Sobolev-type inequalities for a linear-plus-cubic potential on the line

(a) A particle on the line has H = −d²/dx² + V with V = 4|x|³ + |x|/4 (ħ²/2m = 1). E₀ is its lowest energy among odd states. Bound E₀ from below by integrals over the classically allowed region.
(b) As in (a), with V = 4|x|³ + 4|x|.
(c) As in (a), with V = 4|x|³ + 9|x|.

Bounds are rounded outwards (lower ones down, upper ones up), and integrals are rounded up. Gaps and percentages come from the rounded numbers as printed.

(a) Writing ψ = xf(|x|) makes f a radial function in 3 dimensions, with ∇²f = f″ + 2f′/x and weight x². Below, x stands for |x|.

On the line, a well −v binds with energy at most κ², where κ^(2p − 1) = Cₚ∫vᵖ, C₁ = 1/2, C₂ = 3/16 and C₃ = 5/36 (Keller's sharp form of Sobolev's inequality). In the variable ln x, H ≥ μ says that the well x²(μ − V) binds with κ ≤ 1/2. V increases, so for μ = V(R) it is enough that Cₚ∫x^(2p − 1)(μ − V)ᵖ dx over (0, R) is at most (1/2)^(2p − 1).

With x = Rs, μ − V = a(1 − s³) + b(1 − s), where a = 4R³ and b = R/4. Let Iₚ = ∫x^(2p − 1)(μ − V)ᵖ over (0, R).

I₁ = R²(3a/10 + b/6) = 6R⁵/5 + R³/24. At R = 0.95, with each term rounded up, that is at most 0.9286 + 0.0358 = 0.9644, within the allowed 1, so E₀ ≥ 4·0.95³ + (1/4)·0.95 = 3667/1000 = 3.667.

I₂ = R⁴(9a²/140 + 9ab/140 + b²/60) = 36R¹⁰/35 + 9R⁸/140 + R⁶/960. At R = 0.95, with each term rounded up, that is at most 0.6159 + 0.0427 + 0.0008 = 0.6594, within the allowed 2/3, so E₀ ≥ 4·0.95³ + (1/4)·0.95 = 3667/1000 = 3.667.

I₃ = R⁶(a³/60 + 131a²b/5460 + 109ab²/9240 + b³/504) = 16R¹⁵/15 + 131R¹³/1365 + 109R¹¹/36960 + R⁹/32256. At R = 0.89, with each term rounded up, that is at most 0.1858 + 0.0211 + 0.0009 + 0.0001 = 0.2079, within the allowed 9/40, so E₀ ≥ 4·0.89³ + (1/4)·0.89 > 3.042.

Upper bound. The mean energy of any trial state is at least E₀. The state f = e^(−a²x²/2) has ⟨xⁿ⁺²⟩/⟨xⁿ⟩ = (n + 3)/(2a²) and ⟨x⟩ = 2/(√π·a), and kinetic energy 3a²/2. So ⟨H⟩ = 3a²/2 + 16/(√π·a³) + 1/(2√π·a), which has a minimum near a = 1.56, and a = 8/5 gives E₀ ≤ 96/25 + 125/(32√π) + 5/(16√π) < 6.221.

So 3.667 ≤ E₀ ≤ 6.221, a gap of 41% of the height above the bottom of the well. Numerically (uncertified) E₀ ≈ 6.1907. On the same scale the lower bounds 3.667, 3.667 and 3.042 miss it by 41%, 41% and 51%, and the upper by 0.49%.

(b) With x = Rs, μ − V = a(1 − s³) + b(1 − s), where a = 4R³ and b = 4R.

I₁ = R²(3a/10 + b/6) = 6R⁵/5 + 2R³/3. At R = 0.85, with each term rounded up, that is at most 0.5325 + 0.4095 = 0.942, within the allowed 1, so E₀ ≥ 4·0.85³ + 4·0.85 = 11713/2000 > 5.856.

I₂ = R⁴(9a²/140 + 9ab/140 + b²/60) = 36R¹⁰/35 + 36R⁸/35 + 4R⁶/15. At R = 0.85, with each term rounded up, that is at most 0.2025 + 0.2803 + 0.1006 = 0.5834, within the allowed 2/3, so E₀ ≥ 4·0.85³ + 4·0.85 = 11713/2000 > 5.856.

I₃ = R⁶(a³/60 + 131a²b/5460 + 109ab²/9240 + b³/504) = 16R¹⁵/15 + 2096R¹³/1365 + 872R¹¹/1155 + 8R⁹/63. At R = 0.8, with each term rounded up, that is at most 0.0376 + 0.0845 + 0.0649 + 0.0171 = 0.2041, within the allowed 9/40, so E₀ ≥ 4·0.8³ + 4·0.8 = 656/125 = 5.248.

Upper bound. The state f = e^(−a²x²/2) has ⟨xⁿ⁺²⟩/⟨xⁿ⟩ = (n + 3)/(2a²) and ⟨x⟩ = 2/(√π·a), and kinetic energy 3a²/2. So ⟨H⟩ = 3a²/2 + 16/(√π·a³) + 8/(√π·a), which has a minimum near a = 1.68, and a = 5/3 gives E₀ ≤ 25/6 + 432/(125√π) + 24/(5√π) < 8.825.

So 5.856 ≤ E₀ ≤ 8.825, a gap of 34% of the height above the bottom of the well. Numerically (uncertified) E₀ ≈ 8.8207. On the same scale the lower bounds 5.856, 5.856 and 5.248 miss it by 34%, 34% and 41%, and the upper by 0.049%.

(c) With x = Rs, μ − V = a(1 − s³) + b(1 − s), where a = 4R³ and b = 9R.

I₁ = R²(3a/10 + b/6) = 6R⁵/5 + 3R³/2. At R = 0.75, with each term rounded up, that is at most 0.2848 + 0.6329 = 0.9177, within the allowed 1, so E₀ ≥ 4·0.75³ + 9·0.75 = 135/16 > 8.437.

I₂ = R⁴(9a²/140 + 9ab/140 + b²/60) = 36R¹⁰/35 + 81R⁸/35 + 27R⁶/20. At R = 0.75, with each term rounded up, that is at most 0.058 + 0.2317 + 0.2403 = 0.53, within the allowed 2/3, so E₀ ≥ 4·0.75³ + 9·0.75 = 135/16 > 8.437.

I₃ = R⁶(a³/60 + 131a²b/5460 + 109ab²/9240 + b³/504) = 16R¹⁵/15 + 1572R¹³/455 + 2943R¹¹/770 + 81R⁹/56. At R = 0.7, with each term rounded up, that is at most 0.0051 + 0.0335 + 0.0756 + 0.0584 = 0.1726, within the allowed 9/40, so E₀ ≥ 4·0.7³ + 9·0.7 = 959/125 = 7.672.

Upper bound. The state f = e^(−a²x²/2) has ⟨xⁿ⁺²⟩/⟨xⁿ⟩ = (n + 3)/(2a²) and ⟨x⟩ = 2/(√π·a), and kinetic energy 3a²/2. So ⟨H⟩ = 3a²/2 + 16/(√π·a³) + 18/(√π·a), which has a minimum near a = 1.83, and a = 7/4 gives E₀ ≤ 147/32 + 1024/(343√π) + 72/(7√π) < 12.082.

So 8.437 ≤ E₀ ≤ 12.082, a gap of 30% of the height above the bottom of the well. Numerically (uncertified) E₀ ≈ 12.0440. On the same scale the lower bounds 8.437, 8.437 and 7.672 miss it by 30%, 30% and 36%, and the upper by 0.32%.